A lower bound from overlapping impurity models for a 12-site piece of the triangular lattice in the attractive Hubbard model

The sites, with one orbital each, lie on a triangular grid:

       1   2
 3   4       5
   6   7       8   9
        10  11  12

The 16 nearest-neighbour bonds are 1–2, 3–4, 6–7, 8–9, 10–11–12, 1–4, 2–5, 3–6, 4–6, 4–7, 5–8, 7–10, 8–11, 8–12 and 9–12. The Hamiltonian is H = −t Σ hᵢⱼ + U Σ nᵢ↑nᵢ↓, where hᵢⱼ = Σσ (c†ᵢσ cⱼσ + h.c.) hops along a bond. Here t = 1 and U = −2, so energies are in units of t.

We bound E₀, the lowest energy of this finite lattice model with 11 electrons, by writing H as small impurity models plus free electrons.

Bounds are rounded outwards (lower ones down, upper ones up, after a tiny safety margin that can shift even round values). Gaps and their percentages come from the printed numbers.

The one-electron levels are −2.866, −2.686, −1.498, −0.958, −0.335, 0, 0.658, 0.808, 1.271, 1.693, 1.749 and 2.162, so 11 free electrons leave an open shell, with one in the orbital at 0. The best determinant found gives −21.956 and a Lanczos vector of spin 1/2 over 731,808 determinants gives E₀ ≤ −22.530. The difference, 0.574, serves as the correlation energy.

Let P be the spin-summed density matrix of free electrons at a temperature τ. For τ = 0.2, the best of seven tried for single sites, the chemical potential is 0.05 and the occupations, each rounded from its full value, are over 1.99 (×3), 1.99, 1.75, 1.13, 0.09, 0.04 and under 0.01 (×4). In P, site i is tied to just one other orbital, its bath fᵢ ∝ Σ Pᵢⱼcⱼ over j ≠ i. Since −2n↑n↓ = −(n − 1)² − (n − 1), we take from H, for each site, the two-orbital piece −(nᵢ − 1)² − vΣσ(c†ᵢσfᵢσ + h.c.) + a(nᵢ − 1) + b(Σσ f†ᵢσfᵢσ − 1), with fᵢ normalized. What remains has no interaction, and the lowest energies of all the parts add up to a lower bound, although the fᵢ overlap. A piece's lowest energy is taken over all electron numbers. Below, fᵢ is row i of 100P, rounded and without its smallest entries, for the first of the equivalent sites; v, a and b are tuned; and the slack is the piece's mean in the symmetry-averaged trial state less its bound.

sites | fᵢ ∝ | v | a | b | energy ≥ | slack
1, 5 | 65c₂ + 51c₄ − 18c₆ − 16c₅ − 16c₈ + 11c₁₂ − 8c₃ − 7c₇ + 5c₁₁ + 4c₉ − 4c₁₀ | 0.42 | 0.19 | 0.31 | −1.5001 | 0.047
2 | 65c₁ + 65c₅ − 14c₆ − 14c₁₂ − 13c₃ − 13c₉ + 10c₄ + 10c₈ − 4c₇ − 4c₁₁ | 0.62 | −0.4 | −0.43 | −1.8378 | 0.032
3, 9 | 58c₆ + 46c₄ − 28c₁₀ − 13c₂ − 11c₇ − 10c₉ − 8c₁ + 8c₈ + 4c₅ + 4c₁₁ + 3c₁₂ | 0.28 | 0.12 | 0.09 | −1.2537 | 0.166
4, 8 | 51c₁ + 51c₆ + 46c₃ + 34c₇ − 16c₅ + 10c₂ + 8c₉ + 7c₁₂ − 6c₈ − 4c₁₀ − 4c₁₁ | 0.53 | −0.08 | −0.21 | −1.6896 | 0.057
6, 12 | 58c₃ + 51c₄ + 43c₇ − 18c₁ − 14c₂ − 12c₁₁ + 11c₅ + 7c₈ − 4c₁₂ + 3c₉ − 3c₁₀ | 0.44 | 0.23 | 0.1 | −1.5358 | 0.057
7, 11 | 63c₁₀ + 43c₆ + 34c₄ − 12c₁₂ − 11c₃ − 7c₁ + 5c₅ − 4c₂ − 4c₈ + 4c₉ | 0.35 | 0.11 | 0.11 | −1.3603 | 0.196
10 | 63c₇ + 63c₁₁ − 28c₃ − 28c₉ − 4c₁ − 4c₄ − 4c₅ − 4c₈ − 3c₆ − 3c₁₂ | 0.44 | −0.25 | −0.19 | −1.5174 | 0.069

The 12 pieces add up to at least −18.0342. H's one-body matrix less theirs has eigenvalues e = −1.8583, −1.6654, −0.3085, 0.0182, 0.0210, 0.0229, 0.0260, 0.0292, 0.2953, 0.6633, 0.8290 and 1.2572, and the remainder is Σ e(n − 1) over those orbitals, plus (U/2)(11 − 12) = 1. With 11 electrons Σ e(n − 1) is at least −6.894, so E₀ ≥ 1 − 6.894 − 18.0342 = −23.9282. The 12 pieces' slacks add up to 1.147, which is 82% of the 1.3982 between this and the upper bound.

With P unrounded, τ sets how far the baths reach. A piece can also be a bond with its baths (orthogonalized to it and each other), any one-body terms and tuned shares of U. Each bound is found and verified in about 0.2 s for sites and 0.7 s for bonds, and gaps are shares of the correlation energy.

τ | neighbours' share of Σ Pᵢⱼ², i ≠ j | E₀ ≥ from 12 sites | gap | E₀ ≥ from 16 bonds | gap
0.1 | 87% | −23.991 | 255% | −23.429 | 157%
0.2 | 89% | −23.912 | 241% | −23.415 | 154%
0.3 | 92% | −23.915 | 241% | −23.401 | 152%
0.5 | 96% | −24.009 | 258% | −23.351 | 143%
0.7 | 98% | −24.071 | 268% | −23.330 | 139%
1 | 99% | −24.160 | 284% | −23.342 | 141%
2 | 99.9% | −24.312 | 310% | −23.411 | 153%

At τ = 0.7, the 22 connected triples with their baths (up to six orbitals, 50 s) give E₀ ≥ −23.043, a gap of 89%. Without baths, the bounds and gaps are −27.684 (898%) for sites, −26.367 (668%) for bonds, −24.725 (382%) for triples and −23.811 (223%) for connected sets of four. At best, −23.043 ≤ E₀ ≤ −22.530. At other U, the best of those temperatures give:

U | best determinant | E₀ ≤ | τ | E₀ ≥ from sites | gap | τ | E₀ ≥ from bonds | gap
−0.5 | −17.9705 | −18.0092 | 0.1 | −18.2901 | 726% | 0.1 | −18.1744 | 427%
−1 | −19.274 | −19.426 | 0.2 | −20.034 | 400% | 0.1 | −19.806 | 250%
−4 | −28.136 | −29.710 | 1 | −32.445 | 174% | 1 | −31.152 | 92%
−8 | −45.118 | −46.733 | 2 | −50.997 | 264% | 2 | −49.564 | 175%